The Neumann gap of a polyomino of 16 squares

· · · A · B · ·
C · D E F G H I
J K L M N · · ·
· · O P · · · ·

With ∂ψ/∂n = 0 on the boundary of these 16 unit squares, the continuum −∇² has λ₁ = 0. Bound λ₂. Does the Payne–Weinberger bound for convex regions survive?

Bounds are rounded outwards (lower ones down, upper ones up). Widths come from the printed bounds.

Let m be the mean of ψ on a square. Over adjacent pairs, Σ(m − m′)² ≤ ∫|∇ψ|², and the variance within the squares is at most ∫|∇ψ|²/π². Adding the variances between and within them gives 1/λ₂ ≤ 1/a + 1/π², where a is the gap of the squares' graph Laplacian.

Dropping LM, MN and OP leaves a tree. Join every pair of squares by its path. By Cauchy–Schwarz, 16/a is at most the largest total length of the paths through one link.

link | smaller side | sizes | each side's summed distances to it | total length
DE | CDJKLO | 6, 10 | 12, 19 | 6×10 + 10×12 + 6×19 = 294
EF | BFGHIN | 6, 10 | 9, 22 | 6×10 + 10×9 + 6×22 = 282
DL | CJKLO | 5, 11 | 7, 29 | 5×11 + 11×7 + 5×29 = 277
FG | BGHI | 4, 12 | 4, 33 | 4×12 + 12×4 + 4×33 = 228
KL | CJK | 3, 13 | 3, 41 | 3×13 + 13×3 + 3×41 = 201
JK | CJ | 2, 14 | 1, 54 | 2×14 + 14×1 + 2×54 = 150
GH | HI | 2, 14 | 1, 46 | 2×14 + 14×1 + 2×46 = 134
EM | MP | 2, 14 | 1, 34 | 2×14 + 14×1 + 2×34 = 110
CJ | C | 1, 15 | 0, 68 | 15 + 68 = 83
HI | I | 1, 15 | 0, 60 | 15 + 60 = 75
BG | B | 1, 15 | 0, 48 | 15 + 48 = 63
MP | P | 1, 15 | 0, 48 | 15 + 48 = 63
LO | O | 1, 15 | 0, 46 | 15 + 46 = 61
FN | N | 1, 15 | 0, 40 | 15 + 40 = 55
AE | A | 1, 15 | 0, 36 | 15 + 36 = 51

So a ≥ 8/147 and λ₂ ≥ 0.0541. The full Laplacian has the diagonal (1, 1, 1, 2, 4, 3, 3, 2, 1, 2, 2, 4, 4, 2, 2, 2). With 0.125 taken off it, the pivots are 0.875, 0.875, 0.875, 1.88, 2.20, 2.42, 1.32, 1.12, −0.020, 0.732, 0.509, 1.44, 3.54, 4.42, 0.958, 0.030. Only I's is negative, so a > 0.125 and λ₂ ≥ 0.123. From above, try a bilinear ψ with these corner values:

  ·   ·   ·  −1  −1  15  14   ·   ·
−18 −19  −5  −3   1  11  15  21  23
−18 −16  −8  −4   1   6  16  21  23
−17 −15  −9  −5  −2   2   ·   ·   ·
  ·   ·  −7  −6  −5   ·   ·   ·   ·

Summed from A to P, ∫|∇ψ|² = (40 + 52 + 24 + 82 + 124 + 400 + 354 + 184 + 24 + 30 + 298 + 102 + 124 + 196 + 48 + 52)/6 = 1067/3, ∫ψ² = (52 + 6826 + 11352 + 940 + 118 + 1006 + 5352 + 12082 + 17436 + 9816 + 5332 + 1572 + 286 + 208 + 1662 + 754)/36 = 37397/18 and ∫ψ = −5/4. Without its mean, ψ gives λ₂ ≤ 0.172. On triangles of diameter h, Crouzeix–Raviart elements with Liu's correction, and conforming linear ones, give these lower and upper bounds:

h | edges | lower | upper | width/upper | time
1 | 110 | 0.135 | 0.174 | 22% | 6 ms
1/2 | 412 | 0.145 | 0.161 | 9.9% | 10 ms
1/4 | 1592 | 0.1494 | 0.1556 | 4.0% | 20 ms
1/8 | 6256 | 0.1512 | 0.1537 | 1.6% | 0.2 s (also bounding λ₃ to λ₆)

The farthest corners are 8 apart across and 2 in height. For a convex region, Payne and Weinberger would give λ₂ ≥ π²/68 = 0.145. Here it happens to hold, since λ₂ ≥ 0.1512.